Positive kernels for the spin-½ chain with XX couplings (3/4)^(r − 1) and short-range Ising bonds

Each site n ∈ ℤ has a spin Sₙ of length ½ (ħ = 1), and

H = Σₙ Σᵣ J(r) (SˣₙSˣₙ₊ᵣ + SʸₙSʸₙ₊ᵣ) + Σₙ [0.5 SᶻₙSᶻₙ₊₁],

with J(r) = (3/4)^(r − 1) for every r ≥ 1. Bound the ground-state energy per site, e, with no cut-off on the range.

Bounds are rounded outwards (lower ones down, upper ones up), and each term of a lower bound, such as the self-energy, is rounded down. Gaps and percentages come from the printed numbers.

For a block of ℓ adjacent spins with total spin T, let Q(ℓ) = (Tˣ)² + (Tʸ)² ≥ 0. Summed over positions, it holds each pair at distance r < ℓ with weight 2(ℓ − r), and each [(Sˣₙ)² + (Sʸₙ)²] with weight ℓ. Since J = 1, 3/4, 9/16, 27/64, 81/256, 243/1024, … is convex, the numbers a(ℓ) = [J(ℓ − 1) − 2J(ℓ) + J(ℓ + 1)]/2 are positive: a(4) = 9/512, a(5) = 27/2048, a(6) = 81/8192, a(7) ≈ 0.00742, …. Per site, the sum of a(ℓ)Q(ℓ) over ℓ ≥ 4 is ½G(0) [(Sˣₙ)² + (Sʸₙ)²] + Σᵣ G(r) [SˣₙSˣₙ₊ᵣ + SʸₙSʸₙ₊ᵣ], where G equals J for r ≥ 3 and continues inwards along a straight line, G(2) = 45/64, G(1) = 27/32 and G(0) = 63/64. G is called a positive kernel because this operator is nonnegative. Odd blocks have half-integer spin and Q ≥ 1/2, so it is even at least (1/2)[a(5) + a(7) + …] ≥ 0.0150.

Taking that operator out of H leaves J − G = 5/32 at r = 1 and 3/64 at r = 2, the short-range terms, and the self-energy −(63/128) [(Sˣₙ)² + (Sʸₙ)²] = −63/256. Apart from that constant, this is the sum of the translates of

K = (5/64) (Sˣ₁Sˣ₂ + Sʸ₁Sʸ₂ + Sˣ₂Sˣ₃ + Sʸ₂Sʸ₃) + (3/64) (Sˣ₁Sˣ₃ + Sʸ₁Sʸ₃) + (1/4) (Sᶻ₁Sᶻ₂ + Sᶻ₂Sᶻ₃),

and so at least K's lowest level per site. The sectors of K begin at −(13 + √561)/256 ≈ −0.143302 for total Sᶻ = ±½ (3 states) and 0.125 for ±3/2 (1). So e ≥ −0.1434 − 0.2461 + 0.015 = −0.3745.

A matrix-product state of bond dimension 24, with blocks of over 49 spins bounded piecewise by Cauchy–Schwarz, gives e ≤ −0.323. It has ⟨Q(4)⟩ = 0.52, ⟨Q(5)⟩ = 0.57, ⟨Q(6)⟩ = 0.56, ⟨Q(7)⟩ = 0.59 and ⟨Q(12)⟩ = 0.63. Its Σ a(ℓ)[⟨Q(ℓ)⟩ − min Q(ℓ)] over 4 ≤ ℓ ≤ 49 is 0.025, which is 49% of the gap from −0.323 down to −0.3745.

Using only blocks with ℓ ≥ 6 gives G(0), …, G(4) ≈ 0.7119, 0.6328, 0.5537, 0.4746, 0.3955, so J − G ≈ 0.3672, 0.1963, 0.0879, 0.0264. Sharing each remaining term unevenly among its copies on five spins gives

K = 0.05 (Sˣ₁Sˣ₂ + Sʸ₁Sʸ₂) + 0.1336 (Sˣ₂Sˣ₃ + Sʸ₂Sʸ₃) + 0.1336 (Sˣ₃Sˣ₄ + Sʸ₃Sʸ₄) + 0.05 (Sˣ₄Sˣ₅ + Sʸ₄Sʸ₅) + 0.1963 (Sˣ₂Sˣ₄ + Sʸ₂Sʸ₄) + 0.04395 (Sˣ₁Sˣ₄ + Sʸ₁Sʸ₄) + 0.04395 (Sˣ₂Sˣ₅ + Sʸ₂Sʸ₅) + 0.0264 (Sˣ₁Sˣ₅ + Sʸ₁Sʸ₅) + 0.1 Sᶻ₁Sᶻ₂ + 0.15 Sᶻ₂Sᶻ₃ + 0.15 Sᶻ₃Sᶻ₄ + 0.1 Sᶻ₄Sᶻ₅.

The sectors of K begin at −0.1824 for total Sᶻ = ±½, −0.098 for ±3/2 and 0.125 for ±5/2. So e ≥ −0.1824 − 0.1780 (self-energy) + 0.0084 (odd blocks) − 0.0001 (rounding of the couplings) = −0.3521.

Below, couplings that fit in a cluster are bounded by minimizing over density matrices with equal left and right marginals. The longer ones are each set to their least value, −0.5 J(r), or absorbed in a kernel that equals J at those distances. It is the straight line, or an optimized one that may hold any squares of weighted sums of 25 adjacent spins and reweight the odd blocks. A gap is the distance to −0.323 as a fraction of |e| ≈ 0.323.

spins | ΣJ beyond the cluster | bond by bond | gap | straight line | gap | optimized | gap | its time
3 | 2.3 | −1.50001 | 364% | −0.3744 | 16% | −0.364 | 13% | 0.2 s
4 | 1.7 | −1.326 | 311% | −0.369 | 14% | −0.363 | 12% | 0.2 s
5 | 1.3 | −0.995 | 208% | −0.352 | 9.0% | −0.346 | 7.1% | 0.2 s
6 | 0.95 | −0.889 | 175% | −0.350 | 8.4% | −0.346 | 7.1% | 0.3 s
7 | 0.71 | −0.699 | 116% | −0.341 | 5.6% | −0.338 | 4.6% | 0.4 s
8 | 0.53 | −0.644 | 99% | −0.340 | 5.3% | −0.338 | 4.6% | 3 s

Altogether −0.338 ≤ e ≤ −0.323. The lower bound comes from the table's optimized entry for eight spins, by a separate certificate that is not printed. On eight spins the optimized kernel leaves a gap of 0.015, 21 times smaller than the 0.321 from bounding far bonds one by one. The kernels there, and the uncertified means of SˣₙSˣₙ₊ᵣ + SʸₙSʸₙ₊ᵣ, are:

r | J | straight-line G | optimized G | mean with the optimized G | in the trial state
0 | – | 0.40 | 0.40 | – | –
1 | 1.0 | 0.37 | 0.37 | −0.282 | −0.278
2 | 0.75 | 0.33 | 0.35 | 0.093 | 0.079
3 | 0.56 | 0.30 | 0.32 | −0.090 | −0.062
4 | 0.42 | 0.27 | 0.29 | 0.070 | 0.036
5 | 0.32 | 0.23 | 0.25 | −0.090 | −0.030
6 | 0.24 | 0.20 | 0.21 | 0.093 | 0.022
7 | 0.18 | 0.17 | 0.17 | −0.282 | −0.019